The vertical singlet–triplet gap of 2-borylpyridine, by partitioning

2-Borylpyridine, C₅H₆BN, is the planar ring N–C(BH₂)–CH–CH–CH–CH, numbered 1 to 6 in that order, with B7 on C2. The ring atoms lie on a circle in the yz plane, with z pointing from its centre to N1 and numbers increasing from +z towards +y, and outside bonds are radial (120° angles within substituents). It has N1–C2 = 1.36, C2–C3 = 1.41, C3–C4 = 1.40, C4–C5 = 1.39, C5–C6 = 1.41, C6–N1 = 1.32, C2–B7 = 1.55, B–H = 1.19 and C–H = 1.09 Å. Ĥ is the Coulomb Hamiltonian of 6 π electrons (42 more are frozen) in 7 orbitals: π₁² π₂² π₃² of Hartree–Fock (RHF) in cc-pVDZ, and the 4 virtual π combinations closest to the STO-3G space. Its rounded integrals define a finite-basis problem, not the continuum one. Energies are in mEh, with totals counted from E(RHF) = −271.965 Eh. The Fock levels are π₁ −538 (26% on N1), π₂ −382 (37% on C4), π₃ −351 (27% on C2), π₄ 139 (46% on B7), π₅ 218 (30% on C6), π₆ 299 (42% on B7) and π₇ 460 (23% on C2). Percentages are uncertified weights of orbitals on atoms and, below, of vectors in excitations i → a of the RHF determinant (only the largest are listed). The active orbitals are then relaxed to minimize the mean energy of the two states below (CASSCF), and keep their names.

Bound G = E(triplet) − E(singlet) between the lowest states of each spin in these orbitals (labels in Cs), from growing sets of perturbatively selected configurations. Bounds are rounded outwards. Widths are taken from the printed bounds; other table entries, intermediate steps and diagnostics use unrounded values.

As an exception, the bounds on G come from the printed bounds on the two energies. The Ritz bound U is rounded up.

Each set starts from the heaviest configuration in its spin's lowest state, as found by an untimed diagonalization. The kept configurations give a Ritz bound U, with residual r. Replacing Ĥ's block among the others by anything smaller gives a lower bound, as a small Schur complement. Two choices are a flat floor q, and a scaled diagonal U + κ(D − U), with D each configuration's mean energy. The best q and κ are found from that whole block, and proved by Cholesky factorizations. For small r, the scaled bound is usually about U − e₂/κ, where e₂ = Σr²/(D − U) is the second-order correction.

The singlet (490 ¹A′ states) starts from RHF's occupations. Its largest second-order terms are 11.0 (π₂ π₃ → π₄ π₅), 8.26 (π₂² → π₅²) and 5.04 (π₃² → π₅²). With a residual norm of 237.00 and q = 101, the flat bound is 51.77 − √(49.23² + 237.00²) ≈ −190.3.
kept | ms | U | ‖r‖ | q | flat bound | e₂ | κ | scaled bound | state that limits κ
1 | 34 | 2.6 | 237 | 101 | −190.3 | 71.4 | 0.21 | −163.6 | 23% π₂ → π₄
5 | 32 | −18.6 | 209 | 102 | −177.1 | 46.6 | 0.24 | −142.9 | 23% π₂ → π₄
15 | 31 | −39.5 | 172 | 108 | −163.1 | 28.7 | 0.28 | −123.9 | 23% π₂ → π₄
44 | 33 | −63.7 | 116 | 146 | −129.3 | 11.1 | 0.38 | −94.9 | 20% π₂ → π₄
104 | 38 | −74.2 | 64.7 | 216 | −94.1 | 2.51 | 0.55 | −79.4 | 31% π₂ → π₄
224 | 66 | −76.6 | 33.8 | 287 | −81.3 | 0.676 | 0.65 | −77.9 | 31% π₃ → π₅
With 104 kept, the scaled bound is 2.0 under the uncertified −77.439, and the flat one 17. Plain U − e₂ is no bound: with 1 kept it gives −68.8, above that −77.439.

The triplet (588 ³A′ states) starts from π₃ → π₄. Left outside is a state that is 45% π₂ → π₄, too low for a useful κ. With a residual norm of 226.97 and q = 88, the flat bound is 125.79 − √(37.79² + 226.97²) ≈ −104.4.
kept | ms | U | ‖r‖ | q | flat bound | e₂ | κ | scaled bound | state that limits κ
1 | 28 | 163.6 | 227 | 88 | −104.4 | – | – | – | 45% π₂ → π₄
7 | 27 | 138.9 | 218 | 98 | −104.5 | – | – | – | 51% π₂ → π₄
16 | 52 | 114.2 | 195 | 123 | −88.5 | 45.2 | 0.05 | −69.6 | 82% π₂ → π₄
51 | 53 | 88.4 | 165 | 247 | −29.7 | 27.3 | 0.33 | 11.4 | 35% π₁ → π₅
121 | 59 | 66.8 | 113 | 287 | −6.1 | 10.6 | 0.44 | 37.1 | 25% π₁ → π₅
265 | 110 | 55.8 | 54.4 | 350 | 42.7 | 1.95 | 0.66 | 52.5 | 15% π₂² → π₅ π₆
With 121 kept, the scaled bound is 16 under the uncertified 53.520, and the flat one 60. Plain U − e₂ is no bound: with 16 kept it gives 69.0, above that 53.520. Ignoring the signs outside the kept 121, as Gershgorin's discs do, would cut κ from 0.44 to −0.78.

Row by row, with the better lower bound, G lies in [−107.0, 327.2], [−85.9, 281.8], [−30.1, 238.1], [75.1, 183.3], [111.3, 146.2] and [129.1, 133.7]. The last is [3.51, 3.64] eV, with a width of 3.5% of the uncertified |G| = 131.0 mEh. In this space the singlet is lower, as row 4 is the first to show.